Ground-state bootstrap of two planar rotors with gear-like coupling

The angles φⱼ have period 2π, and nⱼ = −i ∂/∂φⱼ has no cut-off. H = n₁² + n₂² + V, with
  V = −4 cos φ₁ − 4 cos φ₂ − cos 2φ₁ − cos 2φ₂ − 2 cos(2φ₁ + φ₂).
Bound the ground energy E₀ on both sides.

Bounds, including derived ones, are rounded outwards (lower ones down, upper ones up). Gaps and growth factors come from the printed numbers.

The ground state is invariant under (φ₁, φ₂) → (−φ₁, −φ₂). For an angle θ, write i[H, θ] = 2κm with [θ, m] = i, and V′ = i[m, V]. The stationarity of m sin tθ is the recursion 2κt⟨m cos tθ m⟩ = ⟨V′ sin tθ⟩ − ½κt³⟨cos tθ⟩. For instance, at t = 1:
  θ = 2φ₁ + φ₂: κ = 5, m = 0.4n₁ + 0.2n₂, V′ = 1.6 sin φ₁ + 0.8 sin φ₂ + 0.8 sin 2φ₁ + 0.4 sin 2φ₂ + 2 sin(2φ₁ + φ₂)
    ⟨m cos θ m⟩ = 0.1 + 0.04⟨cos φ₂⟩ + 0.04⟨cos 2φ₁⟩ + 0.08⟨cos(φ₁ + φ₂)⟩ − 0.25⟨cos(2φ₁ + φ₂)⟩ + 0.02⟨cos(2φ₁ − φ₂)⟩ − 0.08⟨cos(3φ₁ + φ₂)⟩ − 0.04⟨cos(2φ₁ + 2φ₂)⟩ − 0.04⟨cos(4φ₁ + φ₂)⟩ − 0.02⟨cos(2φ₁ + 3φ₂)⟩ − 0.1⟨cos(4φ₁ + 2φ₂)⟩
  θ = 2φ₁: κ = 4, m = 0.5n₁, V′ = 2 sin φ₁ + sin 2φ₁ + 2 sin(2φ₁ + φ₂)
    ⟨m cos θ m⟩ = (1 + 2⟨cos φ₁⟩ + 2⟨cos φ₂⟩ − 4⟨cos 2φ₁⟩ − 2⟨cos 3φ₁⟩ − ⟨cos 4φ₁⟩ − 2⟨cos(4φ₁ + φ₂)⟩)/16
  θ = φ₁: κ = 1, m = n₁, V′ = 4 sin φ₁ + 2 sin 2φ₁ + 4 sin(2φ₁ + φ₂)
    ⟨m cos θ m⟩ = 1 + 0.25⟨cos φ₁⟩ − ⟨cos 2φ₁⟩ + ⟨cos(φ₁ + φ₂)⟩ − 0.5⟨cos 3φ₁⟩ − ⟨cos(3φ₁ + φ₂)⟩

For a real periodic F, H is the local energy ε = (H exp F)/exp F plus a positive form in the operators ∂ⱼ − ∂ⱼF. Take
  F = 2.12 cos φ₁ + 2.02 cos φ₂ − 0.07 cos 2φ₁ − 0.05 cos 2φ₂ + 0.17 cos(2φ₁ + φ₂)
  ∂₁F = −2.12 sin φ₁ + 0.14 sin 2φ₁ − 0.34 sin(2φ₁ + φ₂)
  ∂₂F = −2.02 sin φ₂ + 0.1 sin 2φ₂ − 0.17 sin(2φ₁ + φ₂)
  ε = −4.37445 − 1.5832 cos φ₁ − 1.7304 cos φ₂ + 0.6238 cos 2φ₁ − 0.7208 cos(φ₁ + φ₂) + 0.8402 cos 2φ₂ − 0.2968 cos 3φ₁ − 1.15 cos(2φ₁ + φ₂) + 0.017 cos(2φ₁ − φ₂) − 0.202 cos 3φ₂ + 0.0098 cos 4φ₁ + 0.7208 cos(3φ₁ + φ₂) + 0.3434 cos(2φ₁ + 2φ₂) + 0.005 cos 4φ₂ − 0.0476 cos(4φ₁ + φ₂) − 0.017 cos(2φ₁ + 3φ₂) + 0.07225 cos(4φ₁ + 2φ₂)
A sum of squares proves ε ≥ −7.61, so E₀ ≥ −7.61.

At level L, an operator O combines products of up to L of V's exponentials, and of up to L − 1 with one nⱼ. Every state has ⟨O†O⟩ ≥ 0, and the ground state is stationary and has ⟨O†[H, O]⟩ ≥ 0 too. The least and greatest ⟨H⟩ that they allow bound E₀, by exactly checked semidefinite duals. The gap is from the lower bound to the best trial energy, relative to the zero-point energy, E₀ − min V ≈ 4.58.

L | operators | lower, from ⟨O†O⟩ alone | lower | upper | gap | seconds
1 | 13 | −7.510 | −7.483 | none | 0.014 | 0.05
2 | 63 | −7.41887 | −7.418681 | −5.98 | 7.9×10⁻⁶ | 2

Trial states give E₀ ≤ −7.378 (a product state) and E₀ ≤ −7.418645 (all |nⱼ| ≤ 15). With constraints left out at level 2:

restriction | lower | distance from the best trial energy grows by
no exponential multiplies an nⱼ | −7.41964 | ×28
only multiples of one term's angle | −7.41891 | ×7.4
⟨O†[H, O]⟩ ≥ 0 only at level 1, stationarity kept | −7.41885 | ×5.7
no new operator uses 2φ₁ + φ₂ | −7.418735 | ×2.5
no new operator uses 2φ₁ | −7.41875 | ×2.9

The constraints bound other means too. The last two columns are uncertified.

mean of | certified at level 2, with ⟨H⟩ ≤ the trial energy | an optimum of ⟨O†O⟩ ≥ 0 at level 1 | product state
cos(2φ₁ + φ₂) | [0.60193, 0.60200] | 0.65 | 0.57
cos φ₁ | [0.89460, 0.89468] | 0.89 | 0.90
cos φ₂ | [0.87009, 0.87018] | 0.85 | 0.87
cos 2φ₁ | [0.64430, 0.64435] | 0.64 | 0.65
cos 2φ₂ | [0.57750, 0.57756] | 0.56 | 0.59
n₁² | [1.14927, 1.14969] | 1.11 | 1.15
n₁n₂ | [0.14091, 0.14098] | 0.12 | 0 within 10⁻⁴
n₂² | [0.91657, 0.91703] | 0.86 | 0.93

O = 0.5 sin φ₁ − sin φ₂ − 0.1 sin 2φ₁ + 0.2 sin 2φ₂ has zero mean, ⟨O[H, O]⟩ ≤ 0.514 and ⟨O²⟩ ≥ 0.15, so E₁ − E₀ ≤ 3.427 (diagonalization gives 3.377). The harmonic approximation min V + ½Σω, with min V ≈ −12 and ω ≈ 4, 6, gives −7, which is provably too high.